Finite-size gap criteria for an AKLT chain with biaxial anisotropy

On an infinite chain with the Cartesian spin-1 states |x⟩, |y⟩, |z⟩, Ω has amplitudes ⋯A(s₁)A(s₂)⋯, where
A(x) = [[0,1], [1,0]]
A(y) = [[0,3], [−3,0]]
A(z) = [[4,0], [0,−4]]
In H = Σhᵢ, each h projects 2 adjacent sites on the kernel of their density matrix in Ω. Bound the bulk gap Δ.

All bounds are rounded outwards (lower ones down, upper ones up). The percentage width comes from the printed bounds, as does the factor after “at least”, which is rounded down.

The entries of A(s₁)A(s₂) give the 2-site states that occur in Ω:
(1,1): |xx⟩ − 3|xy⟩ + 3|yx⟩ − 9|yy⟩ + 16|zz⟩
(1,2): −4|xz⟩ − 12|yz⟩ + 4|zx⟩ + 12|zy⟩
(2,1): 4|xz⟩ − 12|yz⟩ − 4|zx⟩ + 12|zy⟩
(2,2): |xx⟩ + 3|xy⟩ − 3|yx⟩ − 9|yy⟩ + 16|zz⟩
They span 4 of 9 dimensions. Products of length 2 span all 2×2 matrices and 3 sites have exactly 4 zero-energy states. So on any longer stretch those differ only by their end indices, and Ω is the infinite chain's only one. The range of h is the orthogonal complement, spanned by these orthogonal vectors (squared norms in brackets):
φ₁ = 2|xx⟩ + 2|yy⟩ + |zz⟩ (9); φ₂ = 41|xx⟩ − 31|yy⟩ − 20|zz⟩ (3042)
φ₃ = |xy⟩ + |yx⟩ (2)
φ₄ = |xz⟩ + |zx⟩ (2)
φ₅ = |yz⟩ + |zy⟩ (2)

H² is H plus anticommutators, and only those of overlapping terms can be negative. Projectors obey {h₁,h₂} ≥ −c(h₁ + h₂), where c² is the largest eigenvalue x < 1 of h₁h₂. Its distinct blocks with such an x above 0, with the inner products of the unnormalized vectors:
φ₁|x⟩, φ₂|x⟩, φ₃|y⟩, φ₄|z⟩ against |x⟩φ₁, |x⟩φ₂, |y⟩φ₃, |z⟩φ₄: [[4,82,2,1], [82,1681,−31,−20], [2,−31,1,0], [1,−20,0,1]]; (28561x − 7056)(4x − 1)(x − 1)² = 0; x = 1/4
φ₁|y⟩, φ₂|y⟩, φ₃|x⟩, φ₅|z⟩ against |y⟩φ₁, |y⟩φ₂, |x⟩φ₃, |z⟩φ₅: [[4,−62,2,1], [−62,961,41,−20], [2,41,1,0], [1,−20,0,1]]; (28561x − 1936)(4x − 1)(x − 1)² = 0; x = 1/4
φ₁|z⟩, φ₂|z⟩, φ₄|x⟩, φ₅|y⟩ against |z⟩φ₁, |z⟩φ₂, |x⟩φ₄, |y⟩φ₅: [[1,−20,2,2], [−20,400,41,−31], [2,41,1,0], [2,−31,0,1]]; (114244x − 7569)(4x − 1)(x − 1)² = 0; x = 1/4
φ₃|z⟩, φ₄|y⟩, φ₅|x⟩ against |z⟩φ₃, |y⟩φ₄, |x⟩φ₅: [[0,1,1], [1,0,1], [1,1,0]]; (4x − 1)²(x − 1) = 0; x = 1/4
So c ≤ 1/2: H² ≥ (1 − 2c)H just fails.

Finite-size criteria. Let εₘ be the least nonzero level of m consecutive terms. Here ε₂ ≥ 1/2, so for weights wⱼ the translates of (Σwⱼhⱼ)² sum to at least ε₂(Σwⱼ)²H/2, by Cauchy–Schwarz. That sum counts the products of terms n apart with weight qₙ = Σwⱼwⱼ₊ₙ. Compared with q₁H², it lacks only products of commuting terms, which are ≥ 0, and h² = h bounds its excess.
Knabe's flat weights: w = (1, 1), q = (2, 1), so H² + H ≥ (2²/2)·1/2H, which is empty unless ε₂ > 1/2.

The transfer map E(X) = ΣA(s)XA(s)ᵀ is [[16,10], [10,16]] on X₁₁,X₂₂ and [[−16,−8], [−8,−16]] on X₁₂,X₂₁. From (x + 24)(x + 8)(x − 6)(x − 26) = 0 its top eigenvalue is λ = 26, with left eigenvector L = diag(1, 1) and right R = diag(1, 1). The next in modulus is −24, so the correlation length is 12.5.

Upper bound. Superpose, with phases zˣ = e^(ikx), the states in which site x has B in place of A, where B(x) = 0, B(y) = 3e₁₁, B(z) = 2e₁₂ − 2e₂₁ in matrix units eᵢⱼ. A term of H feels only the copies with B under it, and each φ contributes:
φ | N = ⟨φ|BA + zAB⟩ | tr(N†LNR)/‖φ‖²
φ₁ | (10+8z)e₁₂ + (−8−10z)e₂₁ | 328/9 + (320/9) cos k
φ₂ | (−119−160z)e₁₂ + (160+119z)e₂₁ | 39761/1521 + (38080/1521) cos k
φ₃ | 3e₁₂ + 3ze₂₁ | 9
φ₄ | (2−2z)e₁₁ + (−2+2z)e₂₂ | 8 − 8 cos k
φ₅ | (6+6z)e₁₁ + (−6−6z)e₂₂ | 72 + 72 cos k
The sum 25618/169 + (21056/169) cos k, over λ²tr(LR) = 1352, is the energy per site: 0.01997 at k = π. Copies 0,1,2,3 sites apart overlap by 17/52, −34/169, 69/338, −0.194, and the Fourier sum of all overlaps is the squared norm per site, 25/4. So Δ ≤ 0.00320. The single mode Σₓe^(ikx)(Oₓ − ⟨O⟩)Ω with O = |z⟩⟨y| and k = π gives 0.0397. Optimizing B on 1, 2, 3, 4, 5 sites (8, 24, 72, 216, 648 parameters, 2 s) gives Δ ≤ 0.003195, 0.003195, 0.003195, 0.003195, 0.003195 at k = π.

The lower bounds from each length follow, but no length makes a finite-size criterion positive. A semidefinite program also finds a γ for which H² − γH splits into positive m-term pieces and positive distant products, so Δ ≥ γ.
m | largest matrix | εₘ ≥ | unknowns in the program | γ | seconds
2 | 7 | 1/2 | 6 | none | 0.01
3 | 21 | 0.2945 | 78 | 0.00235 | 0.05
4 | 61 | 0.1932 | 780 | 0.00297 | 0.4
5 | 183 | 0.1365 | 7260 | 0.003143 | 73
6 | 547 | 0.1018 | – | not run | 1

So 0.003143 ≤ Δ ≤ 0.003195, a width of 1.6% of the upper bound. The level ε₆ exceeds Δ by a factor of at least 31.

Multiplying A(x) by t and rebuilding h gives these brackets, from γ on 4 terms and B on 4 sites:
t | correlation length | Δ
1/3 | 112 | 0.0000366 to 0.0000396
1/2 | 50.0 | 0.000185 to 0.000200
1 | 12.5 | 0.00297 to 0.00320
2 | 3.10 | 0.0474 to 0.0495
3 | 1.33 | 0.204 to 0.214